Quantum Max Cut on a bipartite graph with 7 vertices and 11 edges

On 7 qubits, hᵢⱼ = (1 − SWAPᵢⱼ)/2 projects on a singlet. Bound the top eigenvalue λ of Σ hᵢⱼ over the 11 edges 1–2, 1–6, 2–3, 2–5, 2–7, 3–4, 3–6, 4–5, 4–7, 5–6, 6–7.

Bounds are rounded outwards (lower ones down, upper ones up). Percentages come from the printed bounds, and the share of λ that the cut achieves is rounded down.

Any state's score bounds λ from below. A maximum cut, {1,3,5,7} | {2,4,6}, takes every edge, and scores 11/2 as a product state. Singlets on the matching 2–7, 3–4, 5–6 leave 1/4 on the other edges, and score 3 + 8/4 = 5.

From above, a star of d edges has Σh ≤ (d+1)/2, so the positive parts of 2⟨h⟩ − 1 form a fractional matching. Its dual, yᵢ + yⱼ ≥ 1 with y = 1 on {2,4,6} (0 elsewhere), gives λ ≤ (11 + 3)/2 = 7.

Squares of Hermitian operators are nonnegative, and expand by h² = h and {hᵢⱼ, hᵢₖ} = (hᵢⱼ + hᵢₖ − hⱼₖ)/2. Images are under the 12 symmetries generated by (5 7), (3 5) and (2 6).
  (5 − 2(h₁₂ + h₂₃ + h₂₅ + h₂₇))² = 25 − 10(h₁₂ + h₂₃ + h₂₅ + h₂₇) − 2(h₁₃ + h₁₅ + h₁₇ + h₃₅ + h₃₇ + h₅₇), weight 1, 2 images
  (2 − (h₃₄ + h₄₅ + h₄₇))² = 4 − 2(h₃₄ + h₄₅ + h₄₇) − 0.5(h₃₅ + h₃₇ + h₅₇), weight 5
The weighted sum is ≥ 0, with constant 2×25 + 5×4 = 70. Dropping non-edges, each coefficient of −h should reach 10:
  1–2, 1–6: 10
  2–3, 2–5, 2–7, 3–6, 5–6, 6–7: 10
  3–4, 4–5, 4–7: 5×2 = 10
So λ ≤ 70/10 = 7.

Diagonalization certifies 6.95251 ≤ λ ≤ 6.95252. Measured from the lower end, the stars are 0.68% off and these squares 0.68%. At level k of a hierarchy, a semidefinite program finds the best sum of squares of degree-k polynomials in Paulis or swaps:
  Pauli level 1 (8 moments): λ ≤ 11.0001, 58% off
  swap level 1 (28 moments): λ ≤ 6.95287, 0.0052% off
  Pauli level 2 (28 moments): λ ≤ 6.95253, <0.001% off
  swap level 2 (44 moments, 0.1 s): λ ≤ 6.95252, <0.001% off

Total spin 7/2 scores 0. For each lower total spin S, the top eigenvalue, and its bound from swap level 1 with ⟨hS²⟩ = S(S+1)⟨h⟩ imposed:
  S = 5/2, irrep [6,1], dimension 7 − 1 = 6: x/2 ≈ 3.301, where x³ − 12x² + 42x − 42 = 0; bound 3.301
  S = 3/2, irrep [5,2], dimension 21 − 7 = 14: x/2 ≈ 5.610, where x⁴ − 32x³ + 372x² − 1852x + 3300 = 0; bound 5.612
  S = 1/2, irrep [4,3], dimension 35 − 21 = 14: x/2 ≈ 6.953, where x³ − 32x² + 330x − 1090 = 0; bound 6.953
Only S = 1/2 has a bound reaching λ.

By the printed squares alone, the cut achieves 5.5/7 ≥ 78.5% of λ.